Effective mass along ∇z from the ground state's density, in a tetragonal lattice with space group P4₂/m

In the infinite continuum, H = −∇² + (∇²√ρ)/√ρ has ground state √ρ, where

ρ = 1 − 0.4 C₁ + 0.25 C₂ − 0.5 C₃
C₁ = cos x + cos y
C₂ = cos x cos z − cos y cos z
C₃ = sin x sin y cos z

The coordinates are the phases of the reciprocal basis vectors, in which ∇² = ∂x² + ∂y² + 0.25∂z². For small k along ∇z the lowest band is φ|k|². Bound φ = m/m*, which is also a mean-field condensate's superfluid fraction at this density.

Bounds are rounded outwards (lower ones down, upper ones up). Percentages come from the printed numbers.

For periodic u, the state √ρ exp(iκ(z + u)) has energy κ²J, where J = ⟨ρ|∇(z + u)|²⟩ is a mean over the cell. The best u is exact to order κ², so φ = min J/0.25. Subdividing the cell proves 0.14 ≤ ρ ≤ 1.86, so φ ≥ 0.14. By Cauchy–Schwarz, any conserved current also gives a lower bound. A uniform one gives φ ≥ 1/⟨1/ρ⟩ ≥ 0.70, and straight streamlines (Leggett) the mean of each line's harmonic mean, φ ≥ 0.92. At fixed z, ρ averages to 1, so no u(z) improves on φ ≤ 1.

Any u has a residual r = ∇·ρ∇(z + u), and correcting it would lower J by exactly ⟨r (−∇·ρ∇)⁻¹ r⟩. Replacing ρ there by its extremes puts the minimum between J − R/0.14 and J − R/1.86, where R = ⟨r (−∇²)⁻¹ r⟩. These eleven waves are needed, with −∇²f = tf:

wave | t | mean square
f₁ = cos x sin z − cos y sin z | 1.25 | 1/2
f₂ = sin x sin y sin z | 2.25 | 1/8
f₃ = sin 2z | 1 | 1/2
f₄ = cos x cos y sin 2z | 3 | 1/8
f₅ = cos 2x sin z − cos 2y sin z | 4.25 | 1/2
f₆ = cos 2x sin 2z + cos 2y sin 2z | 5 | 1/2
f₇ = cos(2x + y) sin z − cos(x − 2y) sin z | 5.25 | 1/2
f₈ = cos(2x − y) sin z − cos(x + 2y) sin z | 5.25 | 1/2
f₉ = cos(2x + y) sin 2z + cos(x − 2y) sin 2z | 6 | 1/2
f₁₀ = cos(2x − y) sin 2z + cos(x + 2y) sin 2z | 6 | 1/2
f₁₁ = cos 2x cos 2y sin 2z | 9 | 1/8

∇z·∇C₁ = 0, ∇z·∇C₂ = −0.25 f₁ and ∇z·∇C₃ = −0.25 f₂. So u = 0 has r = −0.0625 f₁ + 0.125 f₂ and R = 0.0625²×(1/2)/1.25 + 0.125²×(1/8)/2.25 ≈ 0.002431, giving 0.930 ≤ φ ≤ 0.995. Next vary u in f₁ and f₂.

−∇·(C₁∇f₁) = (9/8) f₅
−∇·(C₂∇f₁) = (1/4) f₃ − (3/2) f₄ + (5/8) f₆
−∇·(C₃∇f₁) = −(5/16) f₉ + (5/16) f₁₀
−∇·(C₁∇f₂) = −(13/16) f₇ + (13/16) f₈
−∇·(C₂∇f₂) = −(7/16) f₉ + (7/16) f₁₀
−∇·(C₃∇f₂) = (1/16) f₃ − (5/16) f₆ + (9/16) f₁₁

With coefficients c₁ and c₂, J = 0.25 + 0.0625 c₁ − 0.03125 c₂ + 0.625 c₁² + 0.28125 c₂². Near its minimum, u = −0.05 f₁ + 0.056 f₂ has J ≈ 0.24757 and
r = −0.001 f₂ + 0.004875 f₃ − 0.01875 f₄ − 0.0225 f₅ − 0.0009375 f₆ − 0.0182 f₇ + 0.0182 f₈ + 0.0139375 f₉ − 0.0139375 f₁₀ + 0.01575 f₁₁.
Then R ≈ 0.000185 (its largest parts being 32% from f₅, 17% from f₇ and 17% from f₈), so 0.9849 ≤ φ ≤ 0.9899. The best u has the symmetry of ∇z·∇ρ, and all such waves up to a cutoff give:

symmetrized waves in u | J/0.25 ≤ | φ ≥ | φ ≤ | width/(1 − φ) | time
4 with t ≤ 2.25 | 0.9903 | 0.9852 | 0.9899 | 44% | 1 ms
9 with t ≤ 4.25 | 0.9900 | 0.9867 | 0.9897 | 28% | 1 ms
20 with t ≤ 7.25 | 0.98944 | 0.98889 | 0.98940 | 4.8% | 1 ms
45 with t ≤ 13 | 0.98936 | 0.98923 | 0.98935 | 1.1% | 6 ms
100 with t ≤ 21.25 | 0.989333 | 0.989317 | 0.989332 | 0.14% | 3 ms
221 with t ≤ 37 | 0.9893298 | 0.9893281 | 0.9893297 | 0.015% | 16 ms
497 with t ≤ 62 | 0.98932939 | 0.98932926 | 0.98932938 | 0.0011% | 20 ms

So 1.01078571 ≤ m*/m ≤ 1.01078584. Second order in ρ − 1 gives 1 − 0.002431/0.25, which is provably too high, by about 8.9% of 1 − φ. Along ∇x, φ lies in [0.8754, 0.8756], so that direction is heavier.

Changing the modulation gives:

ρ | second order | certified φ
1 − 0.2 C₁ + 0.125 C₂ − 0.25 C₃ | 0.9976 | [0.9975, 0.9976]
1 + 0.25 C₂ − 0.5 C₃ | 0.9903 | [0.9900, 0.9901]
1 − 0.4 C₁ − 0.5 C₃ | 0.9965 | [0.9961, 0.9962]
1 − 0.4 C₁ + 0.25 C₂ | 0.9938 | [0.9933, 0.9934]